Is there a gap in a qubit chain with the moves 0011 ↔ 0101 ↔ 1001, 0100 ↔ 1000 and 0111 ↔ 1011 ↔ 1110?

Each site of an infinite chain has the states |0⟩, |1⟩, and H = Σhᵢ, where hᵢ acts on 4 consecutive sites as P₁ + P₂ + P₃ + (1/2)P₄, with orthogonal projectors on
P₁: 3|0011⟩ + 2|0101⟩ + |1001⟩
P₂: |0100⟩ − 2|1000⟩
P₃: |0111⟩ − |1011⟩ + |1110⟩
P₄: |0001⟩
Bound Δ, the infimum of the positive spectrum over all finite defects and domain walls between zero-energy states.

All bounds are rounded outwards (lower ones down, upper ones up).

The moves conserve the count N(1). Up to period 3, the repeating patterns on which no term acts are 0 and 1.

Upper bounds. H maps a finite defect in such patterns only to other shapes and positions of it, and any positive level among these is at least Δ (z is the Bloch phase per step, tried at ±1). A search of hundreds of defects for low levels gave these examples:
- …000 1 000… only hops, in steps of 1. On it 10H = 15 − 4z − 4z⁻¹. At z = 1 this is 7/10.
- …111 0 111… only hops, in steps of 1. On it 3H = 3 − z − z⁻¹ − z² − z⁻² + z³ + z⁻³. At z = 1 this is 1/3.
- …111 00 111… reaches more than 1000 shapes. Keeping 3, 10, 40, 200, 1000 of them, always adding the narrowest neighbour (widths up to 4, 11, 41, 201, 1001), and minimizing ⟨H²⟩/⟨H⟩, which ignores zero modes, gives Δ ≤ 0.872, 0.208, 0.0792, 0.0763, 0.0763, the last at z = 1.

On 5 sites, h₁+h₂ splits the strings on which it acts into connected classes. Those with the lowest nonzero levels are:
00001 (and 1 more with this spectrum): 1/2
00011 00101 01001 10001: [[80,30,15,0], [30,20,10,0], [15,10,19,−28], [0,0,−28,91]]/70, characteristic polynomial 280x⁴ − 840x³ + 704x² − 113x + 4, eigenvalues 0.0501, 0.145, 1.31, 1.49
00100 01000 10000: [[1,−2,0], [−2,5,−2], [0,−2,4]]/5, eigenvalues 0, 3/5, 7/5
00111 01011 01110 10011 10101 10110 11001 11100: [[41,4,14,9,0,0,0,0], [4,26,−14,6,0,0,0,0], [14,−14,28,0,0,−14,0,14], [9,6,0,30,18,0,9,0], [0,0,0,18,12,0,6,0], [0,0,−14,0,0,14,0,−14], [0,0,0,9,6,0,3,0], [0,0,14,0,0,−14,0,14]]/42, characteristic polynomial x⁴(1764x⁴ − 7056x³ + 10265x² − 6418x + 1454), eigenvalues 0 (×4), 0.618, 0.813, 1.19, 1.38

On 7 sites, h₁+h₂+h₃+h₄ has these lowest classes:
0000110 0001010 0010010 0100010 1000010: [[80,30,15,0,0], [30,55,10,0,0], [15,10,19,−28,0], [0,0,−28,105,−28], [0,0,0,−28,91]]/70, characteristic polynomial (2x − 1)(2800x⁴ − 12600x³ + 18792x² − 9818x + 779), eigenvalues 0.0958, 1/2, 1.04, 1.48, …
the 35 strings connected to 0000111: eigenvalues 0 (×2), 0.000752, 0.0207, 0.0468, 0.0551, …
the 10 strings connected to 0001100: eigenvalues 0.0385, 0.222, 0.351, 0.610, …
the 35 strings connected to 0001111: eigenvalues 0 (×4), 0.00146, 0.00455, 0.00754, 0.0194, …
the 21 strings connected to 0011111: eigenvalues 0 (×5), 0.0821, 0.129, 0.293, 0.429, …
0111111 1011111 1101111 1110111 1111011 1111101 1111110: [[1,−1,0,1,0,0,0], [−1,2,−1,−1,1,0,0], [0,−1,2,−1,−1,1,0], [1,−1,−1,3,−1,−1,1], [0,1,−1,−1,2,0,−1], [0,0,1,−1,0,1,0], [0,0,0,1,−1,0,1]]/3, characteristic polynomial x³(3x − 2)(3x − 4)(9x² − 18x + 4), eigenvalues 0 (×3), (3 − √5)/3, 2/3, 4/3, (3 + √5)/3

Lower bounds. Let εₘ be the least nonzero level of m consecutive terms with open ends. Terms more than 3 apart commute, so their products are ≥ 0, and ‖h‖ ≤ 1. Squaring the block and adding its translates, as Knabe did, then gives Δ ≥ (mεₘ − 3²)/(m − 3), which no length below makes positive. A semidefinite program also looks for a γ for which H² − γH splits into positive m-term pieces and positive distant products, so Δ ≥ γ.
m | largest matrix | εₘ ≥ | in the class of | unknowns in the program | γ | seconds
4 | 35 | 0.000752 | 0000111 | 218 | fails (≈ −0.77) | 0.1
5 | 70 | 0.00001 | 00011111 | 1311 | fails (≈ −0.58) | 0.9
6 | 126 | 0.000677 | 000111111 | – | not run | 0.03
7 | 252 | 0.00129 | 0001111111 | – | not run | 0.1

So Δ ≤ 0.0763, and none of these lower bounds is positive.